He⁺ beside a point charge of −3 at a separation of 1.5: a lower bound from the local energy, built term by term

An electron moves around two fixed point charges on the z axis: A, of charge 2, at z = −0.75, and B, of charge −3, at z = 0.75. Its distances are a from A and b from B. E is the ground-state energy. In atomic units, without the constant Coulomb energy between A and B,
  H = −∇²/2 + V, with V = 3/b − 2/a.
A large variational calculation gives E ≈ −0.19689 (computed), and the continuum starts at 0. The task is to prove a lower bound without a basis set.

The configurations are |a − b| ≤ 1.5 ≤ a + b. Let c = (a² + b² − 2.25)/(2ab), the cosine of the angle between the directions to A and B. The lowest state is unique and has no nodes, so it is a function of a and b. With Δ = ∇²,
  |∇a|² = 1, |∇b|² = 1, ∇a·∇b = c, Δa = 2/a, Δb = 2/b.

The local energy of φ = exp(−S) is
  W = Hφ/φ = V + ΔS/2 − |∇S|²/2.
For any state ψ of this form, integration by parts gives ⟨ψ|H − W|ψ⟩ = ∫|∇ψ − ψ∇φ/φ|²/2 ≥ 0, so E ≥ inf W (Barta's inequality). Here S must be finite inside the region. It may have cusps, but no kink across a surface, which would add a delta function to W. W is concave in the coefficients of S, so optimizing them is a convex problem with one constraint for each configuration, and only a few constraints are active. Adding a multiple of f to S changes W at the rate Δf/2 − ∇S·∇f. It can raise the best bound by at most its coefficient times the sum of these rates, weighted by the active constraints' Lagrange multipliers. Limits are for ε → 0⁺. Where W diverges, the constraint is that its leading coefficient is not negative, and the rates are those of that coefficient. The rates use the printed coefficients. Multipliers and optimized values are only computed. The multipliers add up to 1, apart from those where W diverges, and negligible ones are left out. “Proved” means that W ≥ the bound, with its denominators cleared, was verified rigorously for all configurations by Bernstein subdivision. Proved bounds are rounded down, and the gaps and their percentages come from the bounds and E as printed.

Start with S = αa + βb, for which
  W = (α − 2)/a + (β + 3)/b − α²/2 − β²/2 − αβc.
With β = −0.5 and α = 2.03, E ≥ −1.18 is proved, which leaves a gap of 0.98 to the computed E.
At the optimum, the active constraints are:
  (1) a = 1/ε, b = 1/ε + 1.5 (far away, on the axis, on the side of A): W → −α²/2 − αβ − β²/2, multiplier 0.69
  (2) a = 0.17, b = 1.33 (between A and B, on the side of A): multiplier 0.31
Constraint (2) lies on a = 0.75 + 0.5ℓ, b = 0.75 − 0.5ℓ for some ℓ, where
  W = −(α − β)²/2 + 4(α − 2)/(3 + 2ℓ) + 4(β + 3)/(3 − 2ℓ).

Each new term comes from a scan of simple ones, with constants sized from the variational wave function. Every candidate in turn is added, with all the coefficients roughly optimized, and one is picked by how much of the gap it closes, with a penalty for a long Δf. The other candidates shown are sampled afterwards, favouring those that gain, but leaving out any that beat it or nearly tie. Pairs of the candidates shown are tried too, though some may be skipped. A pair is kept only if it looks clearly better than those tried that include the term picked and have no tiny coefficient. The search also tries dropping a term that it added earlier, or changing any constant in it. These tries are reported only when they are adopted.

Round 1. About 50 candidates are tried for a term γf, including these:
  f = a²/(5 + a²), Δf = 6/(5 + a²) − 14a²/(5 + a²)² + 8a⁴/(5 + a²)³.
  f = ln(3 + a + b), Δf = 2/(a(3 + a + b)) + 2/(b(3 + a + b)) − 2(1 + c)/(3 + a + b)².
  f = (a − b)⁴, Δf = 8(a − b)³/a − 8(a − b)³/b + 24(1 − c)(a − b)².
  f = a/(2 + b), Δf = 2/(a(2 + b)) − 2a/(b(2 + b)²) − 2c/(2 + b)² + 2a/(2 + b)³.
  f = ln(2.5 − a + b), Δf = −2/(a(2.5 − a + b)) + 2/(b(2.5 − a + b)) + 2(c − 1)/(2.5 − a + b)².
  f = b²/(5 + b²), Δf = 6/(5 + b²) − 14b²/(5 + b²)² + 8b⁴/(5 + b²)³.
  f = a², Δf = 6. It makes ε²W → −2γ² at a = 1/ε + 1.5, b = 1/ε, so γ = 0.
With all the coefficients optimized again:
  f | rates at (1), (2) | weighted sum | best γ | bound
  a²/(5 + a²) | 0, 0.42 | 0.13 | 1.9 | −0.98
  ln(3 + a + b) | 0, 1.5 | 0.47 | 2.6 | −0.29
  (a − b)⁴ | 0, 32 | 9.9 | 0.0056 | −1.11
  a/(2 + b) | 0, 1.1 | 0.34 | 3.6 | −0.24
  ln(2.5 − a + b) | 0, −0.17 | −0.053 | −2.1 | −1.07
  b²/(5 + b²) | 0, 0.95 | 0.29 | 3.0 | −0.47
Keep a/(2 + b), so that S = αa + βb + γa/(2 + b).
With γ = 3.6, β = −0.284 and α = 0.98, E ≥ −0.245 is proved, which leaves a gap of 0.048.
At the optimum, the active constraints are:
  (1) a = 0.53, b = 1.67 (on the side of A): multiplier 0.87
  (2) a = 1/ε + 1.5, b = 1/ε (far away, on the axis, on the side of B): W → −α²/2 − αβ − β²/2, multiplier 0.13

Round 2. About 45 candidates are tried for a term δf, including these:
  f = (a − b)²/(1 + (a − b)²), Δf = (9 − 39a² + 78ab − 39b² + 4a⁴ − 16a³b + 24a²b² − 16ab³ + 4b⁴)/(2ab(1 + a² − 2ab + b²)³).
  f = ln(5 + a²), Δf = 6/(5 + a²) − 4a²/(5 + a²)².
  f = 1/(a + b), Δf = −9/(2ab(a + b)³).
  f = b²/(2 + b), Δf = 6/(2 + b) − 6b/(2 + b)² + 2b²/(2 + b)³.
One more from the sample is left out, because its weighted sum of rates is unreliable.
With all the coefficients optimized again:
  f | rates at (1), (2) | weighted sum | best δ | bound
  (a − b)²/(1 + (a − b)²) | −0.26, 0 | −0.23 | −0.013 | −0.241
  ln(5 + a²) | 0.19, 0 | 0.17 | 0.17 | −0.223
  1/(a + b) | 0.23, 0 | 0.20 | 0.048 | −0.236
  b²/(2 + b) | 0.16, −0.70 | 0.048 | 0.052 | −0.241
Keep ln(5 + a²), so that S = αa + βb + γa/(2 + b) + δ ln(5 + a²).
With δ = 0.17, γ = 3.7, β = −0.274 and α = 0.943, E ≥ −0.224 is proved, which leaves a gap of 0.027.
At the optimum, the active constraints are:
  (1) a = 0.8, b = 1.74 (on the side of A): multiplier 0.93
  (2) a = 1/ε + 1.5, b = 1/ε (far away, on the axis, on the side of B): W → −α²/2 − αβ − β²/2, multiplier 0.07
  (3) a = ε, b = 1.5 + ε (at A): εW → α + 2γ/7 − 2, multiplier 0.5

Round 3. About 45 candidates are tried for a term ηf, including these:
  f = ab/(a + b), Δf = −(9ab − 4a⁴ − 4a³b − 4ab³ − 4b⁴)/(2ab(a + b)³).
  f = (a − b)⁵, Δf = 10(a − b)⁴/a − 10(a − b)⁴/b + 40(1 − c)(a − b)³.
  f = a²/(2 + a²), Δf = −4(a² − 6)/(2 + a²)³.
  f = ab/(1 + a + b), Δf = 2a/(b(1 + a + b)) + 2b/(a(1 + a + b)) + 2c/(1 + a + b) − 2a(2 + c)/(1 + a + b)² − 2b(2 + c)/(1 + a + b)² + 4ab(1 + c)/(1 + a + b)³.
With all the coefficients optimized again:
  f | rates at (1), (2), (3) | weighted sum | best η | bound
  ab/(a + b) | −0.36, −0.33, 1 | 0.14 | 0.099 | −0.2152
  (a − b)⁵ | −10, 0, 25 | 3.2 | 0.00054 | −0.2219
  a²/(2 + a²) | −0.21, 0, 0 | −0.20 | −0.058 | −0.2138
  ab/(1 + a + b) | −0.25, −0.33, 0.6 | 0.044 | 0.45 | −0.2163
Keep a²/(2 + a²), so that S = αa + βb + γa/(2 + b) + δ ln(5 + a²) + ηa²/(2 + a²).
With η = −0.06, δ = 0.27, γ = 3.75, β = −0.2785 and α = 0.929, E ≥ −0.2144 is proved, which leaves a gap of 0.018.
At the optimum, the active constraints are:
  (1) a = 0.7, b = 1.51 (on the side of A): multiplier 0.58
  (2) a = 2.2, b = 3.7 (on the axis, on the side of A): multiplier 0.24
  (3) a = 0.19, b = 1.69 (on the axis, on the side of A): multiplier 0.13
  (4) a = 1/ε + 1.5, b = 1/ε (far away, on the axis, on the side of B): W → −α²/2 − αβ − β²/2, multiplier 0.05
  (5) a = ε, b = 1.5 + ε (at A): εW → α + 2γ/7 − 2, multiplier 0.012

Round 4. About 40 candidates are tried for a term ζf, including these:
  f = (a − b)²/(3 + (a − b)²), Δf = 3(27 − 63a² + 126ab − 63b² + 4a⁴ − 16a³b + 24a²b² − 16ab³ + 4b⁴)/(2ab(3 + a² − 2ab + b²)³).
  f = b²/(2 + b).
  f = ln(2 + b²), Δf = 6/(2 + b²) − 4b²/(2 + b²)².
  f = ln(1 + ab), Δf = 2a/(b(1 + ab)) + 2b/(a(1 + ab)) + 2c/(1 + ab) − a²/(1 + ab)² − b²/(1 + ab)² − 2abc/(1 + ab)².
  f = a². It makes ε²W → −2ζ² at a = 1/ε + 1.5, b = 1/ε, so ζ = 0.
With all the coefficients optimized again:
  f | rates at (1), (2), (3), (4), (5) | weighted sum | best ζ | bound
  (a − b)²/(3 + (a − b)²) | 0.51, −0.060, −1.5, 0, −0.33 | 0.082 | 0.0077 | −0.2134
  b²/(2 + b) | 0.533, −0.762, −0.649, −0.651, 0 | 0.0093 | no gain (meaning under about 1% of what is left to gain)
  ln(2 + b²) | 0.44, −0.47, −0.75, 0, 0 | 0.045 | 0.10 | −0.2118
  ln(1 + ab) | −0.41, −0.60, 4.3, 0, 1.5 | 0.20 | 0.071 | −0.2091
Keep ln(1 + ab), so that S = αa + βb + γa/(2 + b) + δ ln(5 + a²) + ηa²/(2 + a²) + ζ ln(1 + ab).
With ζ = 0.07, η = −0.06, δ = 0.45, γ = 3.96, β = −0.292 and α = 0.7715, E ≥ −0.2095 is proved, which leaves a gap of 0.013.
The search went further, but those steps are left out, as each gained little or was not proved.

In all, S = 0.7715a − 0.292b + 3.96a/(2 + b) + 0.45 ln(5 + a²) − 0.06a²/(2 + a²) + 0.07 ln(1 + ab)
gives E ≥ −0.2095. The gap is 1.3% of the first one, and 6.4% of the binding energy. Optimized, all the terms give −0.2091, and leaving out one that was added earlier would give:
  without a/(2 + b): −0.63
  without ln(5 + a²): −0.236
  without a²/(2 + a²): −0.218